Proving the ground-state spin of calicene as a site energy varies

The molecule is C₈H₆, with the SMILES C1=CC(=C2C=C2)C=C1. Its eight carbons, numbered in that order, have one π orbital each, and the nine bonds are 1–2–3–4–5–6, 7–8, 1–8, 3–7 and 4–6. The Hamiltonian is H = −t Σ hᵢⱼ + U Σ nᵢ↑nᵢ↓, where hᵢⱼ = Σσ (c†ᵢσ cⱼσ + h.c.) hops along a bond. Here t = 1 and U = 2, so energies are in units of t.

Let H(λ) be this Hamiltonian with the energy of atoms 5 and 6 lowered by λ. E(S) is the finite model's lowest energy with eight electrons and total spin S. Which spin is lowest at each point of 1.5 ≤ λ ≤ 4?

Lower bounds are rounded down, intervals where the spin is proved are rounded inwards, and those that contain a crossing outwards. Percentages come from the printed intervals.

Values on a grid prove nothing in between, but each E is a minimum of functions linear in λ, and so is concave. It therefore lies above the chord through any two lower bounds, between their points, and below the straight line ⟨H(λ)⟩ of any one trial state, whose slope is that state's occupation of the shifted sites, with a minus sign. The lower bounds below come from verified Cholesky factorizations (the numbers of multiplets are 1764 for S = 0 and 2352 for S = 1; 30 s in all), and the lines from the lowest state at each point, rounded upwards.

λ | E(0) ≥ | line above E(0) | E(1) ≥ | line above E(1) | other spins ≥
1.5 | −9.8235 | −5.9154 − 2.6053λ | −9.8033 | −5.884 − 2.6128λ | −8.8340
2 | −11.1499 | −5.7566 − 2.6965λ | −11.1332 | −5.7267 − 2.7032λ | −10.2079
2.5 | −12.5166 | −5.5989 − 2.767λ | −12.5030 | −5.5717 − 2.7724λ | −11.6139
2.7 | −13.0724 | −5.5396 − 2.7898λ | −13.0598 | −5.5135 − 2.7948λ | −12.1829
2.8 | −13.3519 | −5.5109 − 2.8002λ | −13.3398 | −5.4855 − 2.805λ | −12.4685
2.84 | −13.4640 | −5.4997 − 2.8042λ | −13.4521 | −5.4745 − 2.8089λ | −12.5830
2.857 | −13.5117 | −5.495 − 2.8059λ | −13.5105 | −3.0067 − 3.6764λ | −12.6317
3 | −13.9139 | −5.456 − 2.8192λ | −14.0378 | −2.943 − 3.6982λ | −13.0419
4 | −17.7123 | −2.3112 − 3.8502λ | −17.7964 | −2.5616 − 3.8086λ | −15.9673

The lines above E(1) from λ = 3 and 4 meet at λ ≈ 3.45471, at a height of −15.7192. The nearest rival chord, under E(0), is at −15.6411 there and clears both ends too, so S = 1 on that whole interval. Between λ = 2 and 1.5, the chord under E(1) minus the line −5.7566 − 2.6965λ above E(0) goes from 0.0164 to −0.00195, which gives S = 0 from 2 down to 1.554. Between λ = 3 and 2.857, the chord under E(0) minus the line −2.943 − 3.6982λ above E(1) goes from 0.1237 to −0.0029426, which gives S = 1 from 3 down to 2.861. The points were chosen one at a time, each near the middle of a long stretch that was still open. Using every interval's chords and the lines from its two ends, they decide this much:

point added | proved | share of the range left open
1.5 and 4 | S = 0 on (1.5, 1.53); S = 1 on (3.88, 4) | 94%
3 | S = 0 on (1.5, 1.59); S = 1 on (2.88, 4) | 52%
2 | S = 0 on (1.5, 2.07); S = 1 on (2.87, 4) | 32%
2.5 | S = 0 on (1.5, 2.54); S = 1 on (2.87, 4) | 13%
2.7 | S = 0 on (1.5, 2.72); S = 1 on (2.87, 4) | 6.0%
2.8 | S = 0 on (1.5, 2.816); S = 1 on (2.861, 4) | 1.8%
2.84 | S = 0 on (1.5, 2.853); S = 1 on (2.861, 4) | 0.32%
2.857 | S = 0 on (1.5, 2.858); S = 1 on (2.8588, 4) | 0.032%

The singlet and the triplet cross somewhere in 2.8580 ≤ λ ≤ 2.8588. At λ = 2.857 their lines' slopes are −2.8059 and −3.6764, so raising λ favours the triplet.